The total spin of the ground state of a Heisenberg magnet on two tetrahedra that share a corner

Site i has spin sᵢ and spin vector Sᵢ (ħ = 1). How large can the total spin of a ground state be, and how much does a larger spin cost?
  H = 3S₁·S₂ + 3S₁·S₃ + S₁·S₄ + 2S₂·S₃ + 3S₂·S₄ + 3S₃·S₄ + 2S₄·S₅ + 2S₄·S₆ + 2S₄·S₇ + 2S₅·S₆ + 2S₅·S₇ + 2S₆·S₇, with all spins 1/2

First take 2a + 2b − c, where a = (1,2)(3,4)(5,6), b = (1,3)(2,4)(5,6), c = (1,2)(4,7)(5,6) are products of singlets (↑↓ − ↓↑)/√2, with the free spin up. Between two of them, Sᵢ·Sⱼ is −3/4 or 3/4 times the overlap if their bonds link i to j in an odd or even number of steps, and otherwise 0. So
  ⟨a|H|a⟩ = (3/4)(−3 − 3 − 2) = −6
  ⟨a|b⟩ = 1/2, ⟨a|H|b⟩ = (3/8)(−3 − 3 + 1 + 2 − 3 − 3 − 2) = −33/8
  ⟨a|c⟩ = −1/2, ⟨a|H|c⟩ = (−3/8)(−3 − 3 − 2 − 2) = 15/4
  ⟨b|H|b⟩ = (3/4)(−3 − 3 − 2) = −6
  ⟨b|c⟩ = −1/4, ⟨b|H|c⟩ = (−3/16)(−3 − 3 + 1 + 2 − 3 − 3 − 2 − 2) = 39/16
  ⟨c|H|c⟩ = (3/4)(−3 − 2 − 2) = −21/4
and ⟨H⟩ = [4·(−6) + 8·(−33/8) − 4·(15/4) + 4·(−6) − 4·(39/16) − 21/4]/[4 + 8·(1/2) − 4·(−1/2) + 4 − 4·(−1/4) + 1] = −111/16 = −6.9375.

If the spins of two groups of sites add up to p ≥ q, the scalar product of their spin vectors is at least −q(p + 1). Over all pairs of a group with total spin S, Σ Sᵢ·Sⱼ = [S(S+1) − Σ sᵢ(sᵢ+1)]/2. Two groups of sites whose spins add up to p and q have, at total spin S, a scalar product of at least [S(S+1) − p(p+1) − q(q+1)]/2. When a block's field μ equals one of its allowed values of S, S(S+1)/2 − μS is least there. A multiplet of spin 3/2 or more has a member with Σᵢ Sᵢᶻ ≥ 3/2. On it, write H as the sum of the left sides in
  (1/5)S₁·(S₂ + S₃) ≥ −(1/5)·(1/2)·2 = −1/5
  (6/5)S₄·(S₂ + S₃ + S₅ + S₆ + S₇) ≥ −(6/5)·(1/2)·(7/2) = −21/10
  (4/5)[(S₁ + S₄)·(S₂ + S₃) − (S₁ + S₂ + S₃ + S₄)ᶻ] ≥ (4/5)[(2 − 2·2)/2 − 1] = −8/5
  (7/15)[S₁·S₂ + S₁·S₃ + S₂·S₃] ≥ (7/15)(3/4 − 3·(3/4))/2 = −7/20
  (8/15)[S₁·S₂ + S₁·S₃ + S₂·S₃ − (3/2)(S₁ + S₂ + S₃)ᶻ] ≥ (8/15)[(15/4 − 3·(3/4))/2 − 9/4] = −4/5
  S₁·S₂ + S₁·S₃ + S₁·S₄ + S₂·S₃ + S₂·S₄ + S₃·S₄ − (S₁ + S₂ + S₃ + S₄)ᶻ ≥ (2 − 4·(3/4))/2 − 1 = −3/2
  (4/5)[S₄·S₅ + S₄·S₆ + S₄·S₇ + S₅·S₆ + S₅·S₇ + S₆·S₇ − (S₄ + S₅ + S₆ + S₇)ᶻ] ≥ (4/5)[(2 − 4·(3/4))/2 − 1] = −6/5
  (6/5)[S₅·S₆ + S₅·S₇ + S₆·S₇ − (3/2)(S₅ + S₆ + S₇)ᶻ] ≥ (6/5)[(15/4 − 3·(3/4))/2 − 9/4] = −9/5
  (13/5)Σᵢ Sᵢᶻ ≥ 39/10
The shared terms add up: 1/5 + 4/5 + 7/15 + 8/15 + 1 = 3 for S₁·S₂, S₁·S₃; 6/5 + 4/5 + 1 = 3 for S₂·S₄, S₃·S₄; 6/5 + 4/5 = 2 for S₄·S₅, S₄·S₆, S₄·S₇; −4/5 − (8/15)·(3/2) − 1 + 13/5 = 0 for S₁ᶻ, S₂ᶻ, S₃ᶻ; −4/5 − 1 − 4/5 + 13/5 = 0 for S₄ᶻ; 7/15 + 8/15 + 1 = 2 for S₂·S₃; 4/5 + 6/5 = 2 for S₅·S₆, S₅·S₇, S₆·S₇; −4/5 − (6/5)·(3/2) + 13/5 = 0 for S₅ᶻ, S₆ᶻ, S₇ᶻ. So its energy is at least −5.65.

Every ground state therefore has spin 1/2, and reaching spin 3/2 costs at least −113/20 + 111/16 = 1.2875. Numerically (uncertified) the two energies are −7.021 and −4.803, so that is 58% of the true cost.